Certified bond orders and charges of a nine-site piece of the triangular lattice in the Hubbard model

The sites, with one orbital each, lie on a triangular grid:

 1   2       3
   4   5   6   7
     8   9

The 14 nearest-neighbour bonds are 1–2, 4–5–6–7, 8–9, 1–4, 2–4, 2–5, 3–6, 3–7, 4–8, 5–8, 5–9 and 6–9. The Hamiltonian is H = −t Σ hᵢⱼ + U Σ nᵢ↑nᵢ↓, where hᵢⱼ = Σσ (c†ᵢσ cⱼσ + h.c.) hops along a bond. Here t = 1 and U = 2, so energies are in units of t.

Consider the lowest state of this finite lattice model with eight electrons and total spin S = Sᶻ = 0, or the equal mixture if there are several. We bound its expectation values of 12 local operators X, such as h₃₇, n₈, n₅↑n₅↓ and S₃·S₇. A bond's order is ⟨hᵢⱼ⟩/2.

Bounds are rounded outwards (lower ones down, upper ones up, after a tiny safety margin that can shift even round values). Ratios and percentages come from the printed numbers.

The one-electron levels are −3.464, −2.122, −1.188, 0.183, 0.567, 1, 1.234, 1.791 and 2, so eight free electrons close a shell below a gap of 0.384. Site by site, the frontier orbitals are (0.07, 0.36, −0.27, −0.37, 0.23, 0.32, −0.27, −0.60, 0.25) at 0.183 and (0.69, −0.29, −0.05, −0.10, −0.43, 0.07, −0.05, 0.08, 0.48) at 0.567. A Lanczos vector of spin 0 over 15,876 determinants shows that the lowest singlet has ⟨H⟩ ≤ −10.0963, against −9.5667 for the best determinant found, a correlation energy of 0.5296. So that singlet's ⟨X⟩ lies between the least and greatest values over all moments that obey its ceiling on ⟨H⟩, make ⟨A†B⟩ a positive semidefinite matrix, and have ⟨A†Z⟩ = 0 for Z = Σnᵢ − 8 and the total Sᶻ and S⁺. They are also invariant under spin rotations and the symmetry (3↔7). A and B run over 1, cᵢσ, nᵢ, nᵢ↑nᵢ↓, cᵢ↑cᵢ↓ and the spins Sᵢ and the families below, together with adjoints, spin-rotated images and i ↔ j.

level | added | moments | ⟨H⟩ ≥ | room under the ceiling | room/correlation energy | seconds for all X
1 | nᵢ↓cᵢ↑ on the 9 sites | 304 | −10.7690 | 0.6727 | 127% | 2.4
2 | Sᶻᵢcⱼ↑ + S⁻ᵢcⱼ↓ on the 14 bonds | 840 | −10.3033 | 0.2070 | 39% | 15
3 | Sᶻᵢcₖ↑ + S⁻ᵢcₖ↓ on the 12 pairs i, k two bonds apart | 1562 | −10.2207 | 0.1244 | 23% | 49
4 | stationarity conditions, ⟨[H, A†B]⟩ = 0, true of any eigenstate, for A and B of the form cᵢ↑ or nᵢ↓cᵢ↑ | 1645 | −10.2182 | 0.1219 | 23% | 61

Each end of each interval on ⟨X⟩ has its own verified certificate.

X | free electrons | level 1 | level 2 | level 3 | level 4 | symmetry-averaged trial state
h₁₂ | 1.404 | [−0.19, 1.90] | [0.32, 1.76] | [0.594, 1.711] | [0.665, 1.636] | 1.506
h₁₄ | 0.971 | [−0.28, 1.79] | [0.08, 1.50] | [0.207, 1.346] | [0.352, 1.284] | 0.672
h₂₄ | 0.682 | [−0.26, 1.69] | [0.05, 1.38] | [0.167, 1.239] | [0.327, 1.146] | 0.596
h₃₇ | 1.678 | [0.08, 1.96] | [0.90, 1.85] | [1.101, 1.790] | [1.136, 1.713] | 1.585
h₈₉ | 0.549 | [−0.43, 1.77] | [−0.12, 1.40] | [−0.019, 1.219] | [0.173, 1.141] | 0.382
h₃₇ − h₈₉ | 1.129 | [−1.18, 2.07] | [−0.09, 1.75] | [0.197, 1.636] | [0.276, 1.451] | 1.203
n₅ | 0.726 | [0.29, 1.38] | [0.49, 1.13] | [0.542, 1.037] | [0.672, 0.950] | 0.729
n₈ | 1.311 | [0.35, 1.57] | [0.69, 1.39] | [0.764, 1.328] | [0.871, 1.195] | 1.097
n₅↑n₅↓ | 0.132 | [−0.01, 0.45] | [0.02, 0.27] | [0.034, 0.221] | [0.059, 0.185] | 0.100
n₈↑n₈↓ | 0.430 | [−0.01, 0.59] | [0.02, 0.44] | [0.054, 0.393] | [0.084, 0.322] | 0.233
S₃·S₇ | −0.264 | [−0.72, 0.72] | [−0.56, −0.08] | [−0.519, −0.181] | [−0.492, −0.193] | −0.383
S₈·S₉ | −0.028 | [−0.70, 0.70] | [−0.45, 0.13] | [−0.336, 0.079] | [−0.326, 0.076] | −0.013

Level 3 proves that ⟨h₃₇⟩ > ⟨h₈₉⟩. No level proves that the interaction lowers ⟨n₅↑n₅↓⟩ or that the interaction lowers ⟨S₃·S₇⟩, as in the trial state. Subtracting level 4's intervals of h₃₇ and h₈₉ would give [−0.005, 1.540], 1.31 times as wide as bounding the difference itself. Stationarity narrows the intervals by 3% for S₈·S₉ up to 44% for n₅.

A worse trial state raises the ceiling. At level 3 the interval for h₈₉ then grows like this:

ceiling raised by | room | interval | width/√room
0 | 0.1244 | [−0.019, 1.219] | 3.5
0.1 | 0.2244 | [−0.192, 1.422] | 3.4
0.4 | 0.5244 | [−0.534, 1.733] | 3.1
2 | 2.1244 | [−1.432, 2.001] | 2.4

From the first row to the third, the width goes as the room to the power 0.42.